A sum of squares for a cluster–Ising model on a hexagon

Each site has a spin ½ with Pauli matrices X, Y, Z, and a string is a product of these. Enclose the lowest eigenvalue E₀ of
  (a) H = −X₁Z₂Z₆ − Z₁X₂Z₃ − Z₂X₃Z₄ − Z₃X₄Z₅ − Z₄X₅Z₆ − Z₁Z₅X₆ + 3X₁X₂ + X₁X₆ + X₂X₃ + 3X₃X₄ + X₄X₅ + 3X₅X₆
  (b) H = −3X₁Z₂Z₆ − 3Z₁X₂Z₃ − 3Z₂X₃Z₄ − 3Z₃X₄Z₅ − 3Z₄X₅Z₆ − 3Z₁Z₅X₆ − 4X₁X₂ − 4X₁X₆ − 4X₂X₃ − 4X₃X₄ − 4X₄X₅ − 4X₅X₆

Bounds are rounded outwards (lower ones down, upper ones up). Unless stated otherwise, percentages come from the rounded numbers as printed.

(a) Giving each term its own lowest eigenvalue, E₀ ≥ −18. The aim is to write the energy as a constant plus squares A†A, whose means cannot be negative. H is unchanged by the site permutations (1 3 5)(2 4 6) and (1 2)(3 6)(4 5). Average the ground state over the group that these generate, and write ≃ between operators that then have equal means. Then H ≃ −6Z₁X₂Z₃ + 9X₁X₂ + 3X₁X₆. In A†A, two strings with real coefficients leave a cross term only if they commute, and a relative factor i reverses that. Take
  A₁ = 4 − X₁Z₂Z₆ + X₂X₃ + 3X₅X₆ + iZ₄Y₆
    A₁†A₁ = 28 − 8X₁Z₂Z₆ + 8X₂X₃ + 24X₅X₆ − 2X₁Z₂Z₄X₆ + 6X₂X₃X₅X₆ − 6Z₄X₅Z₆ ≃ 28 − 14Z₁X₂Z₃ + 8X₁X₆ + 24X₁X₂ − 2Z₁X₂X₃Z₅ + 6X₁X₂X₄X₅
  A₂ = 3X₁X₂ − 3X₄X₅ − iZ₃Y₅ − Z₁Z₃
    A₂†A₂ = 20 − 18X₁X₂X₄X₅ − 6Z₃X₄Z₅ + 6Z₁Z₃X₄X₅ ≃ 20 − 18X₁X₂X₄X₅ − 6Z₁X₂Z₃ + 6Z₁X₂X₃Z₅
Let W = 3A₁†A₁ + A₂†A₂, and compare it with the energy term by term:
operator | coefficient in W | in 8H
Z₁X₂Z₃ | 3·(−14) − 6 = −48 | −48
X₁X₂ | 3·24 = 72 | 72
X₁X₆ | 3·8 = 24 | 24
Z₁X₂X₃Z₅ | 3·(−2) + 6 = 0 | 0
X₁X₂X₄X₅ | 3·6 − 18 = 0 | 0
1 | 3·28 + 20 = 104 | 0
So 8H ≃ W − 104. As ⟨W⟩ ≥ 0, E₀ ≥ −13.

For an upper bound, take the uniform mixture with X₁X₂ = X₂X₃ = X₃X₄ = X₄X₅ = X₅X₆ = −1. Only products of the fixed strings have nonzero means, so ⟨X₁Z₂Z₆⟩ = ⟨Z₁X₂Z₃⟩ = ⟨Z₂X₃Z₄⟩ = ⟨Z₃X₄Z₅⟩ = ⟨Z₄X₅Z₆⟩ = ⟨Z₁Z₅X₆⟩ = 0, ⟨X₁X₆⟩ = −1. This gives ⟨H⟩ = 3·(−1) − 1 − 1 + 3·(−1) − 1 + 3·(−1) = −12.

Hence −13 ≤ E₀ ≤ −12, a gap of 8.3% of the trial energy's depth below the spectrum's mean (at 0). Numerically (uncertified) E₀ ≈ −12.3895, so the lower bound has 61% of the slack. Of the unrounded lower bound's slack in the ground state, in shares rounded to add up, the squares in turn hold 63%, 37%.

(b) Term by term, E₀ ≥ −42. H is unchanged by the site permutations (1 2 3 4 5 6) and (1 3)(4 6). Average the ground state over the group that these generate, and write ≃ between operators that then have equal means. Then H ≃ −18Z₁X₂Z₃ − 24X₁X₂. Take
  A₁ = 2X₃X₄ − iY₂X₃Z₄ − iZ₂X₃Y₄ + 2Z₂Z₄ − 2X₁X₅
    A₁†A₁ = 14 − 4Y₂Y₄ + 4Z₂Z₄ − 8X₁X₃X₄X₅ + 2X₂X₄ − 4X₂X₃ − 4X₃X₄ − 8X₁Z₂Z₄X₅ ≃ 14 − 4Y₁Y₃ + 4Z₁Z₃ − 8X₁X₂X₃X₅ + 2X₁X₃ − 8X₁X₂ − 8X₁Z₂Z₄X₅
  A₂ = 8 − 2Z₁X₂Z₃ − 3Z₃X₄Z₅ − 3X₂X₃ − 3X₃X₄ − iY₂X₃Z₄ − X₁X₅
    A₂†A₂ = 97 − 32Z₁X₂Z₃ − 48Z₃X₄Z₅ − 48X₂X₃ − 48X₃X₄ − 16X₁X₅ + 12Z₁X₂X₄Z₅ + 18X₂X₄ − 6Z₂Z₄ + 6X₁X₂X₃X₅ + 6Y₂Y₄ + 6X₁X₃X₄X₅ ≃ 97 − 80Z₁X₂Z₃ − 96X₁X₂ + 2X₁X₃ + 12X₁Z₂Z₄X₅ − 6Z₁Z₃ + 12X₁X₂X₃X₅ + 6Y₁Y₃
Let W = 3A₁†A₁ + 2A₂†A₂:
operator | in W | in 9H
Z₁X₂Z₃ | 2·(−80) = −160 | −162
X₁X₂ | 3·(−8) + 2·(−96) = −216 | −216
Y₁Y₃ | 3·(−4) + 2·6 = 0 | 0
Z₁Z₃ | 3·4 + 2·(−6) = 0 | 0
X₁X₂X₃X₅ | 3·(−8) + 2·12 = 0 | 0
X₁X₃ | 3·2 + 2·2 = 10 | 0
X₁Z₂Z₄X₅ | 3·(−8) + 2·12 = 0 | 0
1 | 3·14 + 2·97 = 236 | 0
So 9H ≃ W − 236 − 2Z₁X₂Z₃ − 10X₁X₃. As ⟨W⟩ ≥ 0 and no string's mean exceeds 1 in size, E₀ ≥ (−236 − 2 − 10)/9 = −248/9 ≥ −27.5556.

For an upper bound, start from the uniform mixture with X₂X₃ = X₃X₄ = X₄X₅ = X₁X₆ = X₅X₆ = 1. With c = cos θ and s = sin θ, U = exp(iθG/2) has U†PU = cP + i·sPG if P anticommutes with G. Apply U in turn for
  G = Z₃Y₅, c₁ = 40/41, s₁ = 9/41
  G = Z₂Y₆, c₂ = 40/41, s₂ = 9/41
  G = Z₂Y₄, c₃ = 40/41, s₃ = 9/41
  G = Y₁X₂Z₃X₆, c₄ = 40/41, s₄ = 9/41
Only products of the fixed strings have nonzero means in the starting state, so ⟨X₁Z₂Z₆⟩ = s₂c₄ = 360/1681, ⟨Z₁X₂Z₃⟩ = c₂s₄ = 360/1681, ⟨Z₂X₃Z₄⟩ = c₁s₃ = 360/1681, ⟨Z₃X₄Z₅⟩ = s₁c₃ = 360/1681, ⟨Z₄X₅Z₆⟩ = ⟨Z₁Z₅X₆⟩ = 0, ⟨X₁X₂⟩ = c₂c₃c₄ = 64000/68921, ⟨X₁X₆⟩ = c₂c₄ = 1600/1681, ⟨X₂X₃⟩ = c₁c₂c₃c₄ = 2560000/2825761, ⟨X₃X₄⟩ = c₁c₃c₄ = 64000/68921, ⟨X₄X₅⟩ = c₁c₃ = 1600/1681, ⟨X₅X₆⟩ = c₁c₂ = 1600/1681. This gives ⟨H⟩ = −3·(360/1681) − 3·(360/1681) − 3·(360/1681) − 3·(360/1681) − 4·(64000/68921) − 4·(1600/1681) − 4·(2560000/2825761) − 4·(64000/68921) − 4·(1600/1681) − 4·(1600/1681) ≤ −25.0442.

Hence −27.5556 ≤ E₀ ≤ −25.0442, a gap of 10% of the trial energy's depth below the spectrum's mean (at 0). Numerically E₀ ≈ −26.3498, so the upper bound has 52% of the slack. The squares hold 24%, 52%, and the leftover terms 24%.